Effective mass along ∇x from the ground state's density, in a simple cubic lattice with space group P4̄3m

In the infinite continuum, H = −∇² + (∇²√ρ)/√ρ has ground state √ρ, where

ρ = 1 − 0.15 C₁ − 0.9 C₂
C₁ = cos x + cos y + cos z
C₂ = sin x sin y sin z

For small k along ∇x the lowest band is φ|k|². Bound φ = m/m*, which is also a mean-field condensate's superfluid fraction at this density.

Bounds are rounded outwards (lower ones down, upper ones up). Percentages come from the printed numbers.

For periodic u, the state √ρ exp(iκ(x + u)) has energy κ²J, where J = ⟨ρ|∇(x + u)|²⟩ is a mean over the cell. The best u is exact to order κ², so φ = min J. Subdividing the cell proves 0.06 ≤ ρ ≤ 1.94, so φ ≥ 0.06. By Cauchy–Schwarz, any conserved current also gives a lower bound. A uniform one gives φ ≥ 1/⟨1/ρ⟩ ≥ 0.79, and straight streamlines (Leggett) the mean of each line's harmonic mean, φ ≥ 0.86. At fixed x, ρ averages to 1 − 0.15 cos x, so the best u(x) gives the harmonic mean of that, φ ≤ 0.989.

Any u has a residual r = ∇·ρ∇(x + u), and correcting it would lower J by exactly ⟨r (−∇·ρ∇)⁻¹ r⟩. Replacing ρ there by its extremes puts the minimum between J − R/0.06 and J − R/1.94, where R = ⟨r (−∇²)⁻¹ r⟩. These nine waves are needed, with −∇²f = tf:

wave | t | mean square
f₁ = sin x | 1 | 1/2
f₂ = cos x sin y sin z | 3 | 1/8
f₃ = sin x cos y + sin x cos z | 2 | 1/2
f₄ = sin y sin z | 2 | 1/4
f₅ = sin 2x | 4 | 1/2
f₆ = cos 2x sin y sin z | 6 | 1/8
f₇ = cos x sin 2y sin z + cos x sin y sin 2z | 6 | 1/4
f₈ = sin 2x cos 2y + sin 2x cos 2z | 8 | 1/2
f₉ = sin 2x cos 2y cos 2z | 12 | 1/8

∇x·∇C₁ = −f₁ and ∇x·∇C₂ = f₂. So u = 0 has r = 0.15 f₁ − 0.9 f₂ and R = 0.15²×(1/2)/1 + 0.9²×(1/8)/3 ≈ 0.04500, giving 0.250 ≤ φ ≤ 0.977, which gains nothing from below. Next vary u in f₁ and f₂.

−∇·(C₁∇f₁) = f₃ + f₅
−∇·(C₂∇f₁) = −f₆
−∇·(C₁∇f₂) = f₄ + 2 f₆ + 2 f₇
−∇·(C₂∇f₂) = (1/4) f₅ − (1/2) f₈ + (3/4) f₉

With coefficients c₁ and c₂, J = 1 − 0.15 c₁ + 0.225 c₂ + 0.5 c₁² + 0.375 c₂². Near its minimum, u = 0.15 f₁ − 0.3 f₂ has J ≈ 0.9550 and
r = 0.0225 f₃ − 0.045 f₄ − 0.045 f₅ − 0.225 f₆ − 0.09 f₇ + 0.135 f₈ − 0.2025 f₉.
Then R ≈ 0.00359 (its largest parts being 32% from f₈, 29% from f₆ and 12% from f₉), so 0.895 ≤ φ ≤ 0.954. The best u has the symmetry of ∇x·∇ρ, and all such waves up to a cutoff give:

symmetrized waves in u | J ≤ | φ ≥ | φ ≤ | width/(1 − φ) | time
5 with t ≤ 3 | 0.955 | 0.899 | 0.953 | 108% | 1 ms
13 with t ≤ 6 | 0.953 | 0.921 | 0.952 | 62% | 2 ms
29 with t ≤ 12 | 0.9508 | 0.9450 | 0.9506 | 11% | 4 ms
65 with t ≤ 21 | 0.9504 | 0.9490 | 0.9503 | 2.6% | 2 ms
148 with t ≤ 38 | 0.95021 | 0.95000 | 0.95021 | 0.42% | 16 ms
326 with t ≤ 67 | 0.950184 | 0.950152 | 0.950183 | 0.062% | 31 ms
625 with t ≤ 105 | 0.9501789 | 0.9501738 | 0.9501788 | 0.010% | 75 ms

So 1.0524334 ≤ m*/m ≤ 1.0524391. Second order in ρ − 1 gives 1 − 0.04500, which is provably too high, by about 9.7% of 1 − φ.

Changing the modulation gives:

ρ | second order | certified φ
1 − 0.075 C₁ − 0.45 C₂ | 0.9888 | [0.9885, 0.9886]
1 − 0.9 C₂ | 0.9663 | [0.9634, 0.9635]
1 − 0.15 C₁ | 0.9888 | [0.9885, 0.9886]